A one-dimensional complex A₂B with contact forces

The real line holds two bosons A of mass 1 and charge −1 and one particle B of mass 5 and charge 3. H = Σpᵢ²/2mᵢ + Σgᵢⱼδ(xᵢ − xⱼ) over three pairs (ħ = 1), with the charges' products g(AA) = 1 and g(AB) = −3. Is A₂B stable, and where is the bottom E of its spectrum?

Decimal bounds, including those on the margin of stability, are rounded outwards (lower ones down, upper ones up). Percentages come from the printed bounds.

A pair of reduced mass μ has the cusp exp(−κ|x|), with κ = −μg: κ(AA) = −1 × 1/2 = −1/2 and κ(AB) = 3 × 5/6 = 5/2. So AB is bound at −½ × 5/2 × 3 = −15/4.

Hall–Post: the internal kinetic energy is the sum of the pairs' relative ones with weights (mᵢ + mⱼ)/7, and each weight divides that pair's energy. Dropping the AA repulsion leaves E ≥ −2 × (15/4)/(6/7) = −35/4 = −8.7500.

Barta: E is at least the least Hψ/ψ of any positive ψ. The product ψ of the three cusps cancels every δ, and decays in each gap at the rate a = Σκ of the pairs spanning it. With vᵢ = −∂ᵢ ln ψ/mᵢ, the two orderings up to reflection have
ordering | a | v | Hψ/ψ = −Σ½mv² | probability
AAB | 2, 5 | −2, −3, 1 | −2 − 9/2 − 5/2 = −9 | 4/9
ABA | 2, 2 | −2, 0, 2 | −2 − 2 = −4 | 5/9
The least value, in AAB, proves E ≥ −9. The probabilities go as 1/Πa, halved for ABA with no separate mirror image, and averaging gives E ≤ −56/9 ≤ −6.2222.

The v need not be a gradient. Squaring ∂ᵢ + mᵢvᵢ proves E ≥ −max Σ½mv² whenever the separation speeds of two neighbours, before and after their exchange, add up to at least −2g: −2 for AA and 6 for AB. The optimum rounds to this, with v reversed and negated in mirror images.
ordering | v | Σ½mv²
AAB | −1.61, −2.61, 0.84 | 6.4661
ABA | −2.55, 0, 2.55 | 6.5025
In AAB, for instance, AA has 2 × (−1) = −2 and AB has 3.45 + 2.55 = 6 with ABA. Hence E ≥ −6.5025.

For an upper bound, let the rate in a gap depend freely on the two groups that it separates: a = 2.2 for A–AB and 4.7 for B–A₂.
ordering | probability | v | Σ½mv² | contacts Σga
AAB | 0.4835 | −2.2, −2.5, 0.94 | 7.754 | 2.2 − 14.1 = −11.9
ABA | 0.5165 | −2.2, 0, 2.2 | 4.840 | −6.6 − 6.6 = −13.2
The unrounded entries give E ≤ −6.3224, and sums of 3, 8 and 24 such functions, with identical particles told apart and then symmetrized, give −6.3658, −6.3765 and −6.3786 (0.61 s).

Against E ≤ −6.3786, relative gaps are 37% for Hall–Post, 41% for Barta and 1.6% for the unrounded v, whose bound is −6.4826 (6 ms). Dropping the AA repulsion lowers that to −7.553. Uncertified, the optimum's multipliers (and the trial state) give probability 0.547 (0.506) to AAB and 0.453 (0.494) to ABA, while ⟨δ⟩ is 0.88 (1.01) for AA and 2.31 (2.29) for AB.

Thresholds are −15/4 for A + AB and 0 for B + A₂. So A₂B is stable, by at least 2.6286 and at most 2.7326, against A + AB.